Checking a proposed bound for a compass model in a field on a star with five arms

Each site has a spin ½ with Pauli matrices X, Y, Z, and a string is a product of these. A bound on the lowest eigenvalue E₀ is claimed by adding the numbered lines. Is the proof sound, and is the claim true?
  (a) H = −X₁X₂ − 3Z₁Z₃ + Y₁Y₄ + Z₁Z₅ − X₁X₆ − Z₁ − Z₂ − Z₃ − 2Z₄ − 2Z₅ − Z₆
    (1) Z₁Z₅ − Z₁ − 2Z₅ ≥ −2, as the strings commute, and their product keeps the three terms from all being negative
    (2) −X₁X₂ − Z₂ ≥ −1, as when one string is ±1 the rest have mean 0
    (3) −Z₃ ≥ −1
    (4) −3Z₁Z₃ + Y₁Y₄ − X₁X₆ ≥ −3, as when one string is ±1 the rest have mean 0
    (5) −2Z₄ ≥ −2
    (6) −Z₆ ≥ −1
    Claim: E₀ ≥ −10
  (b) H = 2Y₁Y₂ + 2X₁X₃ + 2Z₁Z₄ + 2X₁X₅ + 2Z₁Z₆ − X₁ − 2X₂ − 2X₃ − 2X₄ − 2X₅ − 2X₆
    (1) 2X₁X₃ − X₁ − 2X₃ ≥ −3, as one term is frustrated
    (2) −2X₂ ≥ −2
    (3) 2Y₁Y₂ + 2Z₁Z₄ + 2X₁X₅ ≥ −2√3, as these anticommute
    (4) −2X₄ ≥ −2
    (5) −2X₅ ≥ −2
    (6) −2X₆ + 2Z₁Z₆ ≥ −2√2, as these anticommute
    Claim: E₀ ≥ −9 − 2√2 − 2√3
  (c) H = −2Y₁Y₂ − 2Z₁Z₃ − 2X₁X₄ − 2X₁X₅ − 2Z₁Z₆ − Z₁ − Z₂ − Z₃ − Z₄ − Z₅ − Z₆
    (1) −Z₂ ≥ −1
    (2) −Z₁ − 2Y₁Y₂ − 2Z₁Z₃ − 2X₁X₄ ≥ −√13, as these anticommute
    (3) −Z₃ ≥ −1
    (4) −Z₄ ≥ −1
    (5) −2X₁X₅ − 2Z₁Z₆ ≥ −2√2, as these anticommute
    (6) −Z₅ ≥ −1
    (7) −Z₆ ≥ −1
    Claim: E₀ ≥ −5 − 2√2 − √13

Proved bounds are rounded outwards (lower ones down, upper ones up). Percentages come from the rounded numbers as printed.

(a) Line by line:
(1) (Z₁Z₅)(−Z₁) = −Z₅, so when the first two terms are negative the third is positive. The cheapest term to give up leaves −2.
(2) (−X₁X₂ − Z₂)² = 2, so the minimum is −√2, not −1. It is reached where no one string is ±1.
(3) (−Z₃)² = 1, so the minimum is −1.
(4) (−3Z₁Z₃ + Y₁Y₄ − X₁X₆)² = 11, so the minimum is −√11, not −3. It is reached where no one string is ±1.
(5) (−2Z₄)² = 4, so the minimum is −2.
(6) (−Z₆)² = 1, so the minimum is −1.
The left sides add up to H. With lines (2) and (4) corrected, the argument proves only E₀ ≥ −2 − √2 − 1 − √11 − 2 − 1 = −6 − √2 − √11 ≥ −10.7309, against the claimed −10.

For an upper bound, start from the state with Z₁ = Z₂ = Z₃ = Z₄ = Z₅ = Z₆ = 1. With c = cos θ and s = sin θ, U = exp(iθG/2) has U†PU = cP + i·sPG if P anticommutes with G. Apply U in turn for
  G = Y₁X₆, c₁ = 24/25, s₁ = −7/25
  G = X₁Y₂, c₂ = 24/25, s₂ = −7/25
  G = Y₁X₄, c₃ = 40/41, s₃ = −9/41
Only products of the fixed strings have nonzero means in the starting state, so ⟨X₁X₂⟩ = −s₂c₃ = 56/205, ⟨Z₁Z₃⟩ = ⟨Z₁Z₅⟩ = ⟨Z₁⟩ = c₁c₂c₃ = 4608/5125, ⟨Y₁Y₄⟩ = s₃ = −9/41, ⟨X₁X₆⟩ = −s₁c₃ = 56/205, ⟨Z₂⟩ = c₂ = 24/25, ⟨Z₃⟩ = ⟨Z₅⟩ = 1, ⟨Z₄⟩ = c₃ = 40/41, ⟨Z₆⟩ = c₁ = 24/25. This gives ⟨H⟩ = −56/205 − 3·(4608/5125) − 9/41 + 4608/5125 − 56/205 − 4608/5125 − 24/25 − 1 − 2·(40/41) − 2 − 24/25 ≤ −10.3344. That is below the claimed bound, so the claim is false.

Hence −10.7309 ≤ E₀ ≤ −10.3344, a gap of 3.8% of the trial energy's depth below the spectrum's mean (at 0). Numerically (uncertified) E₀ ≈ −10.3505, so the lower bound has 96% of the slack.

(b) Line by line:
(1) (X₁X₃)(−X₁) = −X₃, so when the first two terms are negative the third is positive. The cheapest term to give up leaves −3.
(2) (−2X₂)² = 4, so the minimum is −2.
(3) (2Y₁Y₂ + 2Z₁Z₄ + 2X₁X₅)² = 12, so the minimum is −2√3.
(4) (−2X₄)² = 4, so the minimum is −2.
(5) (−2X₅)² = 4, so the minimum is −2.
(6) (−2X₆ + 2Z₁Z₆)² = 8, so the minimum is −2√2.
The left sides add up to H. So the proof is sound, and E₀ ≥ −9 − 2√2 − 2√3 ≥ −15.2926.

For an upper bound, start from the state with X₁ = −1, X₂ = X₃ = X₄ = X₅ = X₆ = 1. Apply U in turn for
  G = Y₁Z₂, c₁ = 12/13, s₁ = 5/13
  G = Y₁X₅Z₆, c₂ = 12/13, s₂ = 5/13
  G = Z₁Y₄, c₃ = 12/13, s₃ = −5/13
Then ⟨Y₁Y₂⟩ = −s₁c₃ = −60/169, ⟨X₁X₃⟩ = ⟨X₁X₅⟩ = ⟨X₁⟩ = −c₁c₂c₃ = −1728/2197, ⟨Z₁Z₄⟩ = s₃ = −5/13, ⟨Z₁Z₆⟩ = −c₁s₂ = −60/169, ⟨X₂⟩ = c₁ = 12/13, ⟨X₃⟩ = ⟨X₅⟩ = 1, ⟨X₄⟩ = c₃ = 12/13, ⟨X₆⟩ = c₂ = 12/13. This gives ⟨H⟩ = 2·(−60/169) + 2·(−1728/2197) + 2·(−5/13) + 2·(−1728/2197) + 2·(−60/169) + 1728/2197 − 2·(12/13) − 2 − 2·(12/13) − 2 − 2·(12/13) ≤ −14.0873.

Hence −15.2926 ≤ E₀ ≤ −14.0873, a gap of 8.6% of the trial energy's depth below the spectrum's mean (at 0). Numerically E₀ ≈ −14.1400, so the lower bound has 96% of the slack.

(c) Line by line:
(1) (−Z₂)² = 1, so the minimum is −1.
(2) Z₁ and Z₁Z₃ commute, and leave the cross term 2(−Z₁)(−2Z₁Z₃) = 4Z₃. The square is 13 + 4Z₃, so the minimum is −√17, not −√13.
(3) (−Z₃)² = 1, so the minimum is −1.
(4) (−Z₄)² = 1, so the minimum is −1.
(5) (−2X₁X₅ − 2Z₁Z₆)² = 8, so the minimum is −2√2.
(6) (−Z₅)² = 1, so the minimum is −1.
(7) (−Z₆)² = 1, so the minimum is −1.
The left sides add up to H. With line (2) corrected, the argument proves only E₀ ≥ −1 − √17 − 1 − 1 − 2√2 − 1 − 1 = −5 − 2√2 − √17 ≥ −11.9516, against the claimed −5 − 2√2 − √13 ≈ −11.4340.

For an upper bound, start from the state with Z₁ = Z₂ = Z₃ = Z₄ = Z₅ = Z₆ = 1. Apply U in turn for
  G = X₁Y₄, c₁ = 24/25, s₁ = −7/25
  G = X₁Y₅, c₂ = 24/25, s₂ = −7/25
  G = X₁Y₂, c₃ = 24/25, s₃ = 7/25
Then ⟨Y₁Y₂⟩ = c₁c₂s₃ = 4032/15625, ⟨Z₁Z₃⟩ = ⟨Z₁Z₆⟩ = ⟨Z₁⟩ = c₁c₂c₃ = 13824/15625, ⟨X₁X₄⟩ = −s₁ = 7/25, ⟨X₁X₅⟩ = −s₂ = 7/25, ⟨Z₂⟩ = c₃ = 24/25, ⟨Z₃⟩ = ⟨Z₆⟩ = 1, ⟨Z₄⟩ = c₁ = 24/25, ⟨Z₅⟩ = c₂ = 24/25. This gives ⟨H⟩ = −2·(4032/15625) − 2·(13824/15625) − 2·(7/25) − 2·(7/25) − 2·(13824/15625) − 13824/15625 − 24/25 − 1 − 24/25 − 24/25 − 1 ≤ −10.9397. That does not contradict the claim.

On any set of mutually anticommuting strings P, Σ⟨P⟩² ≤ 1, because the operator Σ⟨P⟩P has the mean Σ⟨P⟩² and squares to that same number. These inequalities can be added with weights. The weighted sets
  2 × {Y₁Y₂, Z₂}
  2 × {Z₃}
  4 × {Y₁Y₂, Z₁Z₃, X₁X₄}
  1 × {Y₁Y₂, X₁X₄, Z₁}
  2 × {X₁X₄, Z₄}
  1 × {Y₁Y₂, X₁X₅, Z₁}
  2 × {X₁X₅, Z₅}
  2 × {Z₆}
  4 × {Y₁Y₂, X₁X₅, Z₁Z₆}
add up to 12⟨Y₁Y₂⟩² + 4⟨Z₁Z₃⟩² + 7⟨X₁X₄⟩² + 7⟨X₁X₅⟩² + 4⟨Z₁Z₆⟩² + 2⟨Z₁⟩² + 2⟨Z₂⟩² + 2⟨Z₃⟩² + 2⟨Z₄⟩² + 2⟨Z₅⟩² + 2⟨Z₆⟩² ≤ 20. By Cauchy–Schwarz, with each squared coupling divided by its coefficient in that sum,
  ⟨H⟩² ≤ 20·(4/12 + 4/4 + 4/7 + 4/7 + 4/4 + 1/2 + 1/2 + 1/2 + 1/2 + 1/2 + 1/2) = 2720/21,
so E₀ ≥ −11.3809. The claim is true, though its proof was not sound.

Hence −11.3809 ≤ E₀ ≤ −10.9397, a gap of 4.0% of the trial energy's depth below the spectrum's mean (at 0). Numerically E₀ ≈ −11.0130, so the lower bound has 83% of the slack.